H₇⁶⁺ as a centred hexagon: a lower bound from the local energy of a combination of Slater functions

An electron moves around these fixed nuclei, with positions (x, y, z) in bohr:
  1: charge 1 at (0, 0, 0)
  2: charge 1 at (4, 0, 0)
  3: charge 1 at (2, 3.46, 0)
  4: charge 1 at (−2, 3.46, 0)
  5: charge 1 at (−4, 0, 0)
  6: charge 1 at (−2, −3.46, 0)
  7: charge 1 at (2, −3.46, 0)
E is the ground-state energy. In atomic units, without the constant repulsion between the nuclei, H = −∇²/2 + V, where V is the sum over the nuclei of −(charge)/(distance from the nucleus). Write Δ for ∇².
A variational calculation with many Gaussians gives E ≈ −2.0158 (computed). The task is to prove a lower bound without a basis set.

Terms that are alike share a coefficient, and are written as sums:
  Σ is over all the nuclei
  Σ_A is over nucleus 1
  Σ_B is over nuclei 2, 3, 4, 5, 6 and 7
  Σ_K is over the pairs (1, 2), (1, 3), (1, 4), (1, 5), (1, 6) and (1, 7), 4.0 apart
  Σ_L is over the pairs (2, 3), (2, 7), (3, 4), (4, 5), (5, 6) and (6, 7), 4.0 apart
  Σ_T is over the triples (1, 2, 3), (1, 2, 7), (1, 3, 4), (1, 4, 5), (1, 5, 6) and (1, 6, 7)
Inside a sum, a, b and d are the electron's distances from the first, second and third nucleus. So |∇a| = 1 and Δa = 2/a, and c = ∇a·∇b is the cosine of the angle between the directions to the two nuclei. Also r² = x² + y² + z².

For a positive function P, which may have cusps but no kink across a surface, the local energy of φ = P is
  W = Hφ/φ = V − ΔP/(2P).
For any state ψ, integration by parts gives ⟨ψ|H − W|ψ⟩ = ∫|∇ψ − ψ∇φ/φ|²/2 ≥ 0, so E ≥ inf W (Barta's inequality). If P is a linear combination of fixed functions, W ≥ a given bound is one linear constraint on the coefficients for each point, so the best bound comes from linear programs, and needs no integrals. Only a few constraints are active. Adding a multiple of f to P changes W at the rate ((V − W)f − Δf/2)/P. The sum of these rates, weighted by the active constraints' Lagrange multipliers, is the rate at which the best bound starts to change, so it gives the coefficient's sign. The exception is an f that outgrows P far away, as a negative coefficient would then make P negative. Limits are for ε → 0⁺. Where W diverges, the constraint is that its leading coefficient is not negative, and the rates are those of that coefficient. The rates use the printed coefficients. Multipliers and optimized values are only computed. The multipliers add up to 1, apart from those where W diverges, and negligible ones are left out. “Proved” means that P > 0 and W ≥ the bound were verified for all configurations by interval arithmetic on boxes, with 1/r as a coordinate far away, and with each pole bounded through its coefficient. Proved bounds are rounded down, and the gaps and their percentages come from the bounds and E as printed.

Far away, W tends to −k²/2 if P falls off as exp(−kr), so the bound can only approach E if k ≤ √(−2E) ≈ 2.01. Start with equal orbitals on all the nuclei, P = Σ(exp(−1.8a)). At a nucleus, W has a pole with coefficient 1.8/P minus the charge. For one nucleus of each kind:
  nucleus 1: P ≈ 1.004, coefficient 0.793
  nucleus 2: P ≈ 1.002, coefficient 0.796
No pole is negative, and E ≥ −2.92 is proved, which leaves a gap of 0.90 to the computed E. W is lowest at (1.9, 1.1, 0), 2.2 from nucleus 1, which is constraint (1).

Each new term comes from a scan of simple ones, with exponents and constants sized from the variational calculation. Every candidate in turn is added, with all the coefficients roughly optimized, and is set aside if that fails or makes them very large. One of the rest is picked by how close its bound comes to the computed E, with a penalty for a long formula. The other candidates shown are sampled afterwards, favouring those that gain, but leaving out any that beat it or nearly tie. Pairs of the candidates shown are tried too, though some may be skipped. A pair is kept only if it looks clearly better than those tried that include the term picked and have no tiny coefficient. The search also tries dropping a term that it added earlier. These tries are reported only when they are adopted.

Round 1. About 60 candidates are tried for a term βf, including these:
  f = Σ_K(exp(−1.8b)/(1 + a)), Δf = Σ_K((−3.6/(b(1 + a)) + 3.24/(1 + a) − 2/(a(1 + a)²) + 3.6c/(1 + a)² + 2/(1 + a)³) exp(−1.8b)).
  f = Σ_K(a² exp(−1.8b)), Δf = Σ_K((6 − 3.6a²/b + 3.24a² − 7.2ac) exp(−1.8b)). It outgrows P far away, so β ≥ 0.
  f = Σ_K(b exp(−1.8a)), Δf = Σ_K((2/b − 3.6b/a + 3.24b − 3.6c) exp(−1.8a)). It outgrows P far away, so β ≥ 0.
  f = Σ_K((a + b) exp(−0.9a − 0.9b)), Δf = Σ_K((2/a − 1.8(a + b)/a + 2/b − 1.8(a + b)/b − 3.6(1 + c) + 1.62(1 + c)(a + b)) exp(−0.9a − 0.9b)). It outgrows P far away, so β ≥ 0.
  f = z² exp(−3√(2 + r²)), Δf = (2 + 9r²z²/(2 + r²) + 3r²z²/((2 + r²)√(2 + r²)) − 21z²/√(2 + r²)) exp(−3√(2 + r²)).
With all the coefficients optimized again:
  f | rate at (1) | best β | bound
  Σ_K(exp(−1.8b)/(1 + a)) | 0.058 | 5.3 | −2.80
  Σ_K(a² exp(−1.8b)) | −4.3 | no gain (meaning under about 1% of what is left to gain)
  Σ_K(b exp(−1.8a)) | 1.0 | 0.22 | −2.87
  Σ_K((a + b) exp(−0.9a − 0.9b)) | 4.3 | 1.9 | −2.19
  z² exp(−3√(2 + r²)) | −0.0082 | −1.9 | −2.90
Keep Σ_K((a + b) exp(−0.9a − 0.9b)), so that P = Σ(exp(−1.8a)) + β Σ_K((a + b) exp(−0.9a − 0.9b)).
With β = 2, E ≥ −2.188 is proved, which leaves a gap of 0.17.
At the optimum, the active constraints are:
  (1) (0, 0, 0.8), 0.80 from nucleus 1: multiplier 0.93
  (2) (3.9, 2.3, 0), 2.2 from nucleus 3: multiplier 0.07

Round 2. About 60 candidates are tried for a term γf, including these:
  f = Σ_K((a − b)² exp(−0.9a − 0.9b)), Δf = Σ_K((4(a − b)/a − 1.8(a − b)²/a − 4(a − b)/b − 1.8(a − b)²/b + 4(1 − c) + 1.62(1 + c)(a − b)²) exp(−0.9a − 0.9b)).
  f = Σ_L(exp(−0.9a − 1.8b) + exp(−1.8a − 0.9b)), Δf = Σ_L((−1.8/a − 3.6/b + 4.05 + 3.24c) exp(−0.9a − 1.8b) + (−3.6/a − 1.8/b + 4.05 + 3.24c) exp(−1.8a − 0.9b)).
  f = Σ_B(a exp(−1.8a)), Δf = Σ_B((2/a − 7.2 + 3.24a) exp(−1.8a)).
  f = Σ_K(exp(−0.9a − 0.9b)/(a + b)), Δf = Σ_K((−1.8/(a(a + b)) − 1.8/(b(a + b)) + 1.62(1 + c)/(a + b) − 2/(a(a + b)²) − 2/(b(a + b)²) + 3.6(1 + c)/(a + b)² + 4(1 + c)/(a + b)³) exp(−0.9a − 0.9b)).
  f = Σ_K(exp(−0.9a − 0.9b)), Δf = Σ_K((−1.8/a − 1.8/b + 1.62(1 + c)) exp(−0.9a − 0.9b)).
With all the coefficients optimized again:
  f | rates at (1), (2) | weighted sum | best γ | bound
  Σ_K((a − b)² exp(−0.9a − 0.9b)) | 0.25, −0.027 | 0.23 | 2.5 | −2.122
  Σ_L(exp(−0.9a − 1.8b) + exp(−1.8a − 0.9b)) | −0.00056, 0.023 | 0.0011 | no gain
  Σ_B(a exp(−1.8a)) | −0.022, 0.22 | −0.0051 | no gain
  Σ_K(exp(−0.9a − 0.9b)/(a + b)) | −0.0062, −0.0031 | −0.0060 | −4.6 | −2.162
  Σ_K(exp(−0.9a − 0.9b)) | −0.012, −0.0050 | −0.012 | −2.3 | −2.160
Keep Σ_K((a − b)² exp(−0.9a − 0.9b)), so that P = Σ(exp(−1.8a)) + β Σ_K((a + b) exp(−0.9a − 0.9b)) + γ Σ_K((a − b)² exp(−0.9a − 0.9b)).
With γ = 2.5 and β = 14, E ≥ −2.123 is proved, which leaves a gap of 0.11.
At the optimum, the active constraints are:
  (1) (0, 0, 1.2), 1.2 from nucleus 1: multiplier 0.85
  (2) (2.6, 4.5, 0), 1.2 from nucleus 3: multiplier 0.15

Round 3. About 60 candidates are tried for a term δf, including these:
  f = Σ_K(exp(−0.9a − 0.9b)).
  f = Σ_B(exp(−3a)), Δf = Σ_B((9 − 6/a) exp(−3a)).
  f = Σ_K(exp(−1.5a − 1.5b)), Δf = Σ_K((−3/a − 3/b + 4.5 + 4.5c) exp(−1.5a − 1.5b)).
  f = Σ_A(a exp(−1.8a)), Δf = Σ_A((2/a − 7.2 + 3.24a) exp(−1.8a)).
  f = Σ_K(ab exp(−0.9a − 0.9b)), Δf = Σ_K((2a/b + 2b/a − 1.8a(2 + c) − 1.8b(2 + c) + 2c + 1.62ab(1 + c)) exp(−0.9a − 0.9b)). It outgrows P far away, so δ ≥ 0.
With all the coefficients optimized again:
  f | rates at (1), (2) | weighted sum | best δ | bound
  Σ_K(exp(−0.9a − 0.9b)) | −0.0023, −0.0025 | −0.0023 | −22 | −2.072
  Σ_B(exp(−3a)) | −0.000018, −0.081 | −0.012 | −0.20 | −2.121
  Σ_K(exp(−1.5a − 1.5b)) | −0.00057, −0.00032 | −0.00053 | −51 | −2.086
  Σ_A(a exp(−1.8a)) | 0.016, −0.00052 | 0.014 | 0.61 | −2.119
  Σ_K(ab exp(−0.9a − 0.9b)) | 0.010, 0.017 | 0.011 | 7.1 | −2.081
Keep Σ_K(exp(−0.9a − 0.9b)), so that P = Σ(exp(−1.8a)) + β Σ_K((a + b) exp(−0.9a − 0.9b)) + γ Σ_K((a − b)² exp(−0.9a − 0.9b)) + δ Σ_K(exp(−0.9a − 0.9b)).
With δ = −20, γ = 2.4 and β = 15.2, E ≥ −2.073 is proved, which leaves a gap of 0.057.
At the optimum, the active constraints are:
  (1) (0, 0, 0.7), 0.70 from nucleus 1: multiplier 0.49
  (2) (0.9, 1.5, 0), 1.7 from nucleus 1: multiplier 0.37
  (3) (5.4, 0, 0), 1.4 from nucleus 2: multiplier 0.14

Round 4. So far k = 1.8. Try other values in P = Σ(exp(−ka)) + β Σ_K((a + b) exp(−0.5ka − 0.5kb)) + γ Σ_K((a − b)² exp(−0.5ka − 0.5kb)) + δ Σ_K(exp(−0.5ka − 0.5kb)), optimizing the coefficients for each:
  k = 1.4: −2.076
  k = 1.6: −2.066
  k = 1.7: set aside (meaning that the optimization failed, or made a coefficient far larger)
  k = 1.8: −2.072
  k = 2: −2.240
Keep k = 1.6, so that P = Σ(exp(−1.6a)) + β Σ_K((a + b) exp(−0.8a − 0.8b)) + γ Σ_K((a − b)² exp(−0.8a − 0.8b)) + δ Σ_K(exp(−0.8a − 0.8b)).
With δ = 15, γ = 4 and β = 10, E ≥ −2.067 is proved, which leaves a gap of 0.051.

Round 5. About 60 candidates are tried for a term ηf, including these:
  f = z² exp(−3√(2 + r²)).
  f = Σ_T(abd exp(−0.54a − 0.54b − 0.54d)).
  f = Σ_T((a + b + d) exp(−0.54a − 0.54b − 0.54d)).
  f = Σ_A(a exp(−6a)), Δf = Σ_A((2/a − 24 + 36a) exp(−6a)).
  f = Σ_K(exp(−0.8a − 1.6b)), Δf = Σ_K((−1.6/a − 3.2/b + 3.2 + 2.56c) exp(−0.8a − 1.6b)).
With all the coefficients optimized again:
  f | best η | bound
  z² exp(−3√(2 + r²)) | 41 | −2.051
  Σ_T(abd exp(−0.54a − 0.54b − 0.54d)) | no gain
  Σ_T((a + b + d) exp(−0.54a − 0.54b − 0.54d)) | −1.4 | −2.062
  Σ_A(a exp(−6a)) | −0.73 | −2.065
  Σ_K(exp(−0.8a − 1.6b)) | no gain
Keep z² exp(−3√(2 + r²)), so that P = Σ(exp(−1.6a)) + β Σ_K((a + b) exp(−0.8a − 0.8b)) + γ Σ_K((a − b)² exp(−0.8a − 0.8b)) + δ Σ_K(exp(−0.8a − 0.8b)) + ηz² exp(−3√(2 + r²)).
With η = 40, δ = 30, γ = 3.5 and β = 6, E ≥ −2.053 is proved, which leaves a gap of 0.037.
At the optimum, the active constraints are:
  (1) (0, 1.7, 0), 1.7 from nucleus 1: multiplier 0.5
  (2) (0, 0, 0.5), 0.50 from nucleus 1: multiplier 0.32
  (3) (0, 0, 2.2), 2.2 from nucleus 1: multiplier 0.17
  (4) (2.3, 4, 0), 0.62 from nucleus 3: multiplier 0.01

Round 6. About 55 candidates are tried for a term ζf, including these:
  f = Σ_K(exp(−0.8a − 1.6b)).
  f = Σ_A(a² exp(−1.6a)), Δf = Σ_A((6 − 9.6a + 2.56a²) exp(−1.6a)). It outgrows P far away, so ζ ≥ 0.
  f = Σ_K(a exp(−1.6b)), Δf = Σ_K((2/a − 3.2a/b + 2.56a − 3.2c) exp(−1.6b)).
  f = Σ_K((b − a) exp(−1.6b)), Δf = Σ_K((−2/a + 2/b − 6.4 + 3.2a/b − 2.56a + 2.56b + 3.2c) exp(−1.6b)).
  f = Σ_K(exp(−0.32a − 1.28b)), Δf = Σ_K((−0.64/a − 2.56/b + 0.1024(17 + 8c)) exp(−0.32a − 1.28b)).
With all the coefficients optimized again:
  f | rates at (1), (2), (3), (4) | weighted sum | best ζ | bound
  Σ_K(exp(−0.8a − 1.6b)) | 0.00011, −0.00046, −0.00034, −0.0030 | −0.00018 | −15 | −2.049
  Σ_A(a² exp(−1.6a)) | 0.0128, −0.0344, 0.0320, −0.00579 | 0.00077 | no gain
  Σ_K(a exp(−1.6b)) | −0.0148, −0.00169, −0.00177, 0.723 | −0.0010 | no gain
  Σ_K((b − a) exp(−1.6b)) | 0.0094, −0.0029, −0.00075, −0.66 | −0.0030 | no gain
  Σ_K(exp(−0.32a − 1.28b)) | −0.00090, −0.0025, −0.0012, 0.0093 | −0.0014 | −4.9 | −2.034
Keep Σ_K(exp(−0.32a − 1.28b)), so that P = Σ(exp(−1.6a)) + β Σ_K((a + b) exp(−0.8a − 0.8b)) + γ Σ_K((a − b)² exp(−0.8a − 0.8b)) + δ Σ_K(exp(−0.8a − 0.8b)) + ηz² exp(−3√(2 + r²)) + ζ Σ_K(exp(−0.32a − 1.28b)).
With ζ = −4.9, η = 14, δ = 11, γ = 1.17 and β = 2.5, E ≥ −2.0348 is proved, which leaves a gap of 0.019.

So far, P = Σ(exp(−1.6a)) + 2.5 Σ_K((a + b) exp(−0.8a − 0.8b)) + 1.17 Σ_K((a − b)² exp(−0.8a − 0.8b)) + 11 Σ_K(exp(−0.8a − 0.8b)) + 14z² exp(−3√(2 + r²)) − 4.9 Σ_K(exp(−0.32a − 1.28b))
gives E ≥ −2.0348. The gap is 0.94% of the binding energy, −E.

The search went further. Those steps are left out, as each gained little or was not proved, but they did lead to a better bound. The best one proved is E ≥ −2.0332, which leaves a gap of 0.017, and comes from
  P = Σ(exp(−1.6a)) + 2.91 Σ_K((a + b) exp(−0.8a − 0.8b)) + 1.27 Σ_K((a − b)² exp(−0.8a − 0.8b)) + 9 Σ_K(exp(−0.8a − 0.8b)) + 14z² exp(−3√(2 + r²)) − 4.6 Σ_K(exp(−0.32a − 1.28b)) + 5 Σ_K(ab exp(−1.5a − 1.5b)).